Squares of differential operators for a position-dependent mass

(a) On the line, with p = −i d/dx, let H = 2px²p + p² + 6x⁴ − 4x². Enclose E₀, the infimum of ⟨H⟩.
(b) As in (a), with H = 3px²p + p² + 6x⁴ − 4x².
(c) As in (a), with H = 4px²p + p² + 6x⁴ − 4x².

Bounds are rounded outwards (lower ones down, upper ones up). Gaps and percentages come from the rounded numbers as printed.

(a) H is real, so take ψ real. Products are reduced by parts: ∫fψψ′ = −½∫f′ψ².

The squares
  6‖x²ψ − (5/12)ψ‖² = ⟨6x⁴ − 5x² + 25/24⟩
  2‖xψ′‖² = ⟨2px²p⟩
  ‖ψ′ + xψ‖² = ⟨p² + x² − 1⟩
add up to ⟨H + 1/24⟩, so E₀ ≥ −1/24 > −0.042.

Mixing xψ′ into the squares does better:
  6‖x²ψ + (9/16)xψ′ + (1/12)ψ‖² = ⟨(243/128)px²p + 6x⁴ − (73/8)x² − 23/96⟩
  (13/128)‖xψ′ + (4/13)ψ‖² = ⟨(13/128)px²p − 9/416⟩
  ‖ψ′ + (9/4)xψ‖² = ⟨p² + (81/16)x² − 9/4⟩
  (1/16)‖xψ‖² = ⟨(1/16)x²⟩
These add up to ⟨H − 1567/624⟩, so E₀ ≥ 1567/624 > 2.511.

The state e^(−x²) has ⟨px²p⟩ = 3/4, ⟨p²⟩ = 1, ⟨x⁴⟩ = 3/16 and ⟨x²⟩ = 1/4, so E₀ ≤ 3/2 + 1 + 9/8 − 1 = 21/8 = 2.625.

So 2.511 ≤ E₀ ≤ 2.625, a gap of 5.0% of the height above the least value of H's Weyl symbol (2.27). Numerically (uncertified) E₀ ≈ 2.6032. On the same scale the lower bounds −0.042 and 2.511 miss it by 117% and 4.1%, and the upper by 0.96%.

(b) The squares
  6‖x²ψ − (5/12)ψ‖² = ⟨6x⁴ − 5x² + 25/24⟩
  3‖xψ′‖² = ⟨3px²p⟩
  ‖ψ′ + xψ‖² = ⟨p² + x² − 1⟩
add up to ⟨H + 1/24⟩, so E₀ ≥ −1/24 > −0.05.

Mixing xψ′ into the squares does better:
  6‖x²ψ + (7/10)xψ′ + (2/15)ψ‖² = ⟨(147/50)px²p + 6x⁴ − 11x² − 34/75⟩
  (3/50)‖xψ′ + (2/3)ψ‖² = ⟨(3/50)px²p − 1/75⟩
  ‖ψ′ + (13/5)xψ‖² = ⟨p² + (169/25)x² − 13/5⟩
  (6/25)‖xψ‖² = ⟨(6/25)x²⟩
These add up to ⟨H − 46/15⟩, so E₀ ≥ 46/15 > 3.06.

The state e^(−x²) has ⟨px²p⟩ = 3/4, ⟨p²⟩ = 1, ⟨x⁴⟩ = 3/16 and ⟨x²⟩ = 1/4, so E₀ ≤ 9/4 + 1 + 9/8 − 1 = 27/8 < 3.38.

So 3.06 ≤ E₀ ≤ 3.38, a gap of 13% of the height above the least value of H's Weyl symbol (2.46). Numerically (uncertified) E₀ ≈ 3.289. On the same scale the lower bounds −0.05 and 3.06 miss it by 136% and 9.3%, and the upper by 3.7%.

(c) The squares
  6‖x²ψ − (5/12)ψ‖² = ⟨6x⁴ − 5x² + 25/24⟩
  4‖xψ′‖² = ⟨4px²p⟩
  ‖ψ′ + xψ‖² = ⟨p² + x² − 1⟩
add up to ⟨H + 1/24⟩, so E₀ ≥ −1/24 > −0.05.

Mixing xψ′ into the squares does better:
  6‖x²ψ + (4/5)xψ′ + (1/5)ψ‖² = ⟨(96/25)px²p + 6x⁴ − 12x² − 18/25⟩
  (4/25)‖xψ′ + (1/4)ψ‖² = ⟨(4/25)px²p − 3/100⟩
  ‖ψ′ + (14/5)xψ‖² = ⟨p² + (196/25)x² − 14/5⟩
  (4/25)‖xψ‖² = ⟨(4/25)x²⟩
These add up to ⟨H − 71/20⟩, so E₀ ≥ 71/20 = 3.55.

The state e^(−x²) has ⟨px²p⟩ = 3/4, ⟨p²⟩ = 1, ⟨x⁴⟩ = 3/16 and ⟨x²⟩ = 1/4, so E₀ ≤ 3 + 1 + 9/8 − 1 = 33/8 < 4.13.

So 3.55 ≤ E₀ ≤ 4.13, a gap of 22% of the height above the least value of H's Weyl symbol (2.61). Numerically (uncertified) E₀ ≈ 3.941. On the same scale the lower bounds −0.05 and 3.55 miss it by 153% and 15%, and the upper by 7.2%.